Ground-space overlaps and the gap of a 5-state chain with a matrix-product ground state

On an infinite chain with the states |0⟩, |1⟩, |2⟩, |3⟩, |4⟩, Ω has amplitudes ⋯A(s₁)A(s₂)⋯, where
A(0) = [[1,0,0], [0,2,0], [0,0,−1]]
A(1) = [[0,0,1], [2,0,0], [0,1,0]]
A(2) = [[0,1,0], [0,0,−1], [1,0,0]]
A(3) = [[1,0,0], [0,−1,0], [0,0,2]]
A(4) = [[0,1,0], [0,0,1], [−1,0,0]]
In H = Σhᵢ, each h projects 2 adjacent sites on the kernel of their density matrix in Ω. Bound the bulk gap Δ.

All bounds are rounded outwards (lower ones down, upper ones up). Percentages come from the printed bounds.

The entries of A(s₁)A(s₂) give the 2-site states that occur in Ω:
(1,1): |00⟩ + |03⟩ + |12⟩ − |14⟩ + 2|21⟩ + |30⟩ + |33⟩ + 2|41⟩
(1,2): |02⟩ + |04⟩ + |11⟩ + 2|20⟩ − |23⟩ + |32⟩ + |34⟩ + 2|40⟩ − |43⟩
(1,3): |01⟩ − |10⟩ + 2|13⟩ − |22⟩ + |24⟩ + |31⟩ − |42⟩ + |44⟩
(2,1): 4|01⟩ + 2|10⟩ + 2|13⟩ − |22⟩ + |24⟩ − 2|31⟩ + |42⟩ − |44⟩
(2,2): 4|00⟩ − 2|03⟩ + 2|12⟩ + 2|14⟩ − |21⟩ − 2|30⟩ + |33⟩ + |41⟩
(2,3): −2|02⟩ + 2|04⟩ + 2|11⟩ + |20⟩ − 2|23⟩ + |32⟩ − |34⟩ − |40⟩ + 2|43⟩
(3,1): −|02⟩ + |04⟩ + 2|11⟩ + |20⟩ + |23⟩ + 2|32⟩ − 2|34⟩ − |40⟩ − |43⟩
(3,2): −|01⟩ + 2|10⟩ − |13⟩ + |22⟩ + |24⟩ + 2|31⟩ − |42⟩ − |44⟩
(3,3): |00⟩ − 2|03⟩ − |12⟩ + |14⟩ + |21⟩ − 2|30⟩ + 4|33⟩ − |41⟩
They span 9 of 25 dimensions. Products of length 2 span all 3×3 matrices and 3 sites have exactly 9 zero-energy states. So on any longer stretch those differ only by their end indices, and Ω is the infinite chain's only one.

Lower bounds. Let εₘ be the least nonzero level of m consecutive terms with open ends. Terms more than 1 apart commute, so their products are ≥ 0, and ‖h‖ ≤ 1. Squaring the block and adding its translates, as Knabe did, then gives Δ ≥ (mεₘ − 1)/(m − 1), which no length below makes positive. A semidefinite program also finds a γ for which H² − γH splits into positive m-term pieces and positive distant products, so Δ ≥ γ.
m | largest matrix | εₘ ≥ | unknowns in the program | γ | seconds
2 | 42 | 0.1407 | 51 | fails (≈ −0.38) | 0.05
3 | 209 | 0.1230 | 2301 | 0.0642 | 5

The transfer map E(X) = ΣA(s)XA(s)ᵀ is [[2,2,1], [4,5,2], [2,1,5]] on X₁₁,X₂₂,X₃₃ and [[1,0,2], [2,−4,−2], [0,1,1]] on X₁₂,X₂₃,X₃₁ (likewise transposed). From (x − 8)(x² − 4x + 1)(x³ + 2x² − 5x − 2)² = 0 its top eigenvalue is λ = 8, with left eigenvector L = diag(1, 1, 1) and right R = diag(7, 16, 10). The next in modulus is 3.73, so the correlation length is 1.31.

Inner products of n-site ground states are entries of Eⁿ, here block by block:
E²: [[14,15,11], [32,35,24], [18,14,29]]; [[1,2,4], [−6,14,10], [2,−3,−1]]
E³: [[110,114,99], [252,263,222], [150,135,191]]; [[5,−4,2], [22,−46,−30], [−4,11,9]]
They fix δ = ‖G_XY G_YZ − G_XYZ‖, where G projects on the zero-energy states of adjacent stretches X, Y, Z. Following Fannes, Nachtergaele and Werner, cover the chain by blocks XY of m terms, s = |X| = |Z| sites apart. Each is at least εₘ(1 − G), and those projectors add up to an operator with gap at least 1 − 2δ. Averaging over the s placements gives Δ ≥ (s/m)εₘ(1 − 2δ):
2+1+2 sites: δ ≤ 0.722, no bound
2+2+2 sites: δ ≤ 0.347, Δ ≥ (2/3)·0.1230·0.306 ≥ 0.0250
Nachtergaele's martingale method instead sorts an excitation by the leftmost site Z at which it leaves the ground space. If YZ has n sites and m terms, X is infinite and δ√n < 1, then Δ ≥ εₘ(1 − δ√n)²/m:
∞+2+1 sites: δ ≤ 0.354, δ√3 ≤ 0.614, Δ ≥ 0.1407·0.386²/2 ≥ 0.0104
∞+3+1 sites: δ ≤ 0.154, δ√4 ≤ 0.308, Δ ≥ 0.1230·0.692²/3 ≥ 0.0196

One site has density matrix [[81,0,0,−45,0], [0,54,0,0,0], [0,0,33,0,−1], [−45,0,0,63,0], [0,0,−1,0,33]]/264. A single mode Σₓe^(ikx)(Oₓ − ⟨O⟩)Ω is orthogonal to Ω, so Δ is at most its energy f/S, where f and S are the Fourier sums over all x of ⟨O₀†HOₓ⟩ and of the connected Cₓ = ⟨O₀†Oₓ⟩. Cₓ and S come from unrounded values. The 9 best distinct bounds from the |s⟩⟨t|, with k the best multiple of π/2 or π/3 for each O:
O | ⟨O⟩ | C₀, C₁, C₂ | f | k | S | Δ ≤
|0⟩⟨4| | 0 | 1/8, 5/2112, 79/5632 | 0.1391 + 0.01844 cos k | π | 0.1672 | 0.722
|1⟩⟨0| | 0 | 27/88, 7/1056, 13/2816 | 0.2805 + 0.009346 cos k | π | 0.3076 | 0.882
|1⟩⟨2| | 0 | 1/8, −7/528, −73/8448 | 0.1367 − 0.02365 cos k | 2π/3 | 0.1570 | 0.947
|1⟩⟨3| | 0 | 21/88, −5/264, 0 | 0.2401 − 0.01564 cos k | π | 391/1384 | 0.906
|3⟩⟨0| | −15/88 | 0.278, 91/3872, 35/30976 | 0.3354 − 0.05182 cos k | 0 | 0.3277 | 0.866
|3⟩⟨1| | 0 | 9/44, −5/264, 0 | 0.227 + 0.00288 cos k | π | 0.248 | 0.904
|3⟩⟨2| | 0 | 1/8, −1/96, 1/2816 | 0.12693 + 0.00038167 cos k | π | 0.14869 | 0.852
|3⟩⟨3| | 21/88 | 0.182, 115/3872, 0.0137 | 0.201 − 0.00190 cos k | 0 | 0.293 | 0.680
|3⟩⟨4| | 0 | 1/8, −1/96, 7/2816 | 0.1269 + 0.00005661 cos k | π | 0.1543 | 0.823
Optimizing a plane wave of one tensor that replaces the A's on 1, 2, 3 sites (36, 180, 900 parameters, 4 s) gives Δ ≤ 0.127, 0.114, 0.111 at k = π, π, 0.

So 0.0642 ≤ Δ ≤ 0.111, a width of 42% of the upper bound. Overlapping blocks reach 23% of the upper bound, and the martingale method 18%.